A sum of squares for two coupled anharmonic coordinates

(a) A particle in two dimensions has H = −∇² + V with V = 9x⁴ + 9x²y² + 9y⁴ − y²/4 (ħ²/2m = 1). E₀ is its lowest energy. Enclose E₀ between a sum of squares and a Gaussian.
(b) As in (a), with V = 9x⁴ + 9x²y² + 9y⁴ − 4y².
(c) As in (a), with V = 9x⁴ + 9x²y² + 9y⁴ − 9y².

Bounds are rounded outwards (lower ones down, upper ones up). Gaps and percentages come from the rounded numbers as printed.

(a) For any real vector field W, H = ΣAᵢ†Aᵢ + U with Aᵢ = ∂ᵢ + Wᵢ and U = V + div W − |W|². So E₀ ≥ min U.

W = (5x/2, 5y/2) has div W = 5 and |W|² = 25x²/4 + 25y²/4, so
  U = 9x⁴ + 9x²y² + 9y⁴ − 25x²/4 − 13y²/2 + 5
    = 9(x² + y²/2 − 25/72)² + (27/4)(y² − 1/4)² + 503/144
and E₀ ≥ 503/144 > 3.49.

Upper bound. Let ψ² be Gaussian with variances (α, β) and mean 0, so that its kinetic energy is 1/(4α) + 1/(4β). Here ⟨V⟩ = 27α² + 9αβ + 27β² − β/4. With α = 1/6 and β = 1/6, E₀ ≤ (3/2 + 3/2) + (3/4 + 1/4 + 3/4 − 1/24) = 113/24 < 4.71.

So 3.49 ≤ E₀ ≤ 4.71, a gap of 26% of the zero-point energy (4.62). Numerically (uncertified) E₀ ≈ 4.620. On the same scale the lower bound misses it by 24%, and the upper by 1.9%.

(b) W = (2x, 2y) has div W = 4 and |W|² = 4x² + 4y², so
  U = 9x⁴ + 9x²y² + 9y⁴ − 4x² − 8y² + 4
    = 9(x² + y²/2 − 2/9)² + (27/4)(y² − 4/9)² + 20/9
and E₀ ≥ 20/9 > 2.22.

W = (5x/2, 3y/2) has div W = 4 and |W|² = 25x²/4 + 9y²/4, so
  U = 9x⁴ + 9x²y² + 9y⁴ − 25x²/4 − 25y²/4 + 4
    = 9(x² + y²/2 − 25/72)² + (27/4)(y² − 25/108)² + 1103/432
and E₀ ≥ 1103/432 > 2.55.

Upper bound. Here ⟨V⟩ = 27α² + 9αβ + 27β² − 4β. With α = 1/6 and β = 1/6, E₀ ≤ (3/2 + 3/2) + (3/4 + 1/4 + 3/4 − 2/3) = 49/12 < 4.09.

So 2.55 ≤ E₀ ≤ 4.09, a gap of 35% of the zero-point energy (4.39). Numerically (uncertified) E₀ ≈ 3.944. On the same scale the lower bounds 2.22 and 2.55 miss it by 39% and 32%, and the upper by 3.3%.

(c) W = (2x, 2y) has div W = 4 and |W|² = 4x² + 4y², so
  U = 9x⁴ + 9x²y² + 9y⁴ − 4x² − 13y² + 4
    = 9(x² + y²/2 − 2/9)² + (27/4)(y² − 22/27)² − 25/27
and E₀ ≥ −25/27 > −0.93.

W = (3x, y) has div W = 4 and |W|² = 9x² + y², so
  U = 9x⁴ + 9x²y² + 9y⁴ − 9x² − 10y² + 4
    = 9(x² + y²/2 − 1/2)² + (27/4)(y² − 11/27)² + 17/27
and E₀ ≥ 17/27 > 0.62.

Upper bound. Here ⟨V⟩ = 27α² + 9αβ + 27β² − 9β. With α = 1/8 and β = 1/4, E₀ ≤ (2 + 1) + (27/64 + 9/32 + 27/16 − 9/4) = 201/64 < 3.15.

So 0.62 ≤ E₀ ≤ 3.15, a gap of 50% of the zero-point energy (5.05). Numerically (uncertified) E₀ ≈ 2.797. On the same scale the lower bounds −0.93 and 0.62 miss it by 74% and 43%, and the upper by 7.0%.